Hydrogen in a hard sphere with an electric field and a magnetic field

In atomic units and without spin, H = ½(p + A)² − 1/r + 20z, with A = 4(−y, x, 0), in the continuum ball r < 1, with ψ = 0 at its wall. Enclose E, the lowest level with L_z = −2. Levels are counted within that sector.

Bounds are rounded outwards (lower ones and floors down, upper ones up). Gaps come from the printed numbers.

Split off U = 20z + 8(x² + y²), which is at least −20 in the ball. The rest, including 4L_z, separates, and local energies bound its first levels:
level | orbital | at least | with U = −20
1 | 3d | 6.96 | −13.04
2 | 4f | 14.89 | −5.11
3 | 5g | 24.03 | 4.03
4 | 4d | 31.31 | 11.31
5 | 6h | 34.37 | 14.37
6 | 5f | 44.39 | 24.39

Try f = r²(1 − r)Y(2, −2), where Y(ℓ, m) are normalized spherical harmonics with Condon–Shortley signs.
  zY(2, −2) = r[(√7/7)Y(3, −2)], and ⟨r⟩ = 7/10.
  (x² + y²)Y(2, −2) = r²[(6/7)Y(2, −2) − (2√3/21)Y(4, −2)], and ⟨r²⟩ = 28/55.
With ⟨½p²⟩ = 18 and ⟨1/r⟩ = 3/2, E ≤ 18 − 1.5 − 8 + 192/55 ≤ 12.00, and the variance is 183.8. Temple's bound E ≥ ⟨H⟩ − variance/(ρ − ⟨H⟩) needs a floor ρ under level 2 but above ⟨H⟩, and −5.11 is too low.

To raise it, replace U by sU − 20(1 − s), so that every level rises with s. A floor ρ for one level then stays valid at larger s. There, each negative root of (H − ρ)v = μ(H − ρ)²v in a basis gives a floor ρ + 1/μ for one of the levels below (Lehmann). With 105 polynomials, and each s chosen beforehand from their Ritz values:
s | floor used | new floors, from level 1 | seconds, given the matrices
0.4 | 24.39 for level 6 | −4.37, 3.74, 12.96, 20.14, 23.35 | 0.005
0.5 | 23.35 for level 5 | −2.37, 5.90, 15.17, 22.28 | 0.004
0.8 | 22.28 for level 4 | 3.28, 12.22, 21.74 | 0.004
1 | 21.74 for level 3 | 6.77, 16.30 | 0.004
With ρ = 16.30 as the floor for level 2, the single function f gives E ≥ 11.991 − 183.8/4.309 ≥ −31. Three orthogonal functions, each normalized, do better:
function | row of H | row of H² | coefficient
r²(1 − r)Y(2, −2) | 11.991, 8.139, 5.394 | 327.56, 830.92, 191.63 | 20
r²(1 − r)(r − 7/10)Y(2, −2) | 8.139, 41.452, 1.952 | 830.92, 3520.02, 227.97 | −5
r³(1 − r)Y(3, −2) | 5.394, 1.952, 21.202 | 191.63, 227.97, 931.62 | −1
That mixture has ⟨H⟩ ≈ 4029.862/426 ≈ 9.460, ⟨H²⟩ ≈ 48386.62/426 ≈ 113.58 and variance 24.1, so 5.9 ≤ E ≤ 9.5.

Lehmann's lower bound is Temple's for the best mixture. Here it and Ritz's upper bound use polynomials in r, x, y and z that vanish at the wall, and Δ ≈ 9.53 is the distance to level 2.
degree | functions | Lehmann from 16.30 | Ritz | gap/Δ | seconds, given the matrices
3 | 1 | −31 | 12 | 4.5 | 0.003
4 | 3 | 5.9 | 8.2 | 0.24 | 0.003
5 | 6 | 6.57 | 7.07 | 0.052 | 0.003
6 | 10 | 6.750 | 6.815 | 0.0068 | 0.003
7 | 15 | 6.7689 | 6.7759 | 7.3e-4 | 0.004
9 | 28 | 6.771151 | 6.771213 | 6.5e-6 | 0.004
11 | 45 | 6.7711877 | 6.7711895 | 1.9e-7 | 0.005
The first floor, −5.11, is below E itself.

The best function has ⟨z⟩ ≈ −0.282 (f has 0) and ⟨x² + y²⟩ ≈ 0.323 (f has 0.436), and its largest weights are 0.6975 on Y(2, −2), 0.2568 on Y(3, −2), 0.0414 on Y(4, −2), 0.0040 on Y(5, −2) and 2.6e-4 on Y(6, −2) (uncertified).

Scaling the applied fields:
factor | steps in s | level 2's floor before | after | lower | upper
0.1 | 1 | 20.09 | 22.11 | 14.1660 | 14.1661
0.3 | 1 | 14.49 | 20.62 | 12.5542 | 12.5543
0.7 | 2 | 3.29 | 18.00 | 9.2833 | 9.2834
1 | 4 | −5.11 | 16.30 | 6.7711 | 6.7712
1.3 | 5 | −13.51 | 14.76 | 4.1937 | 4.1938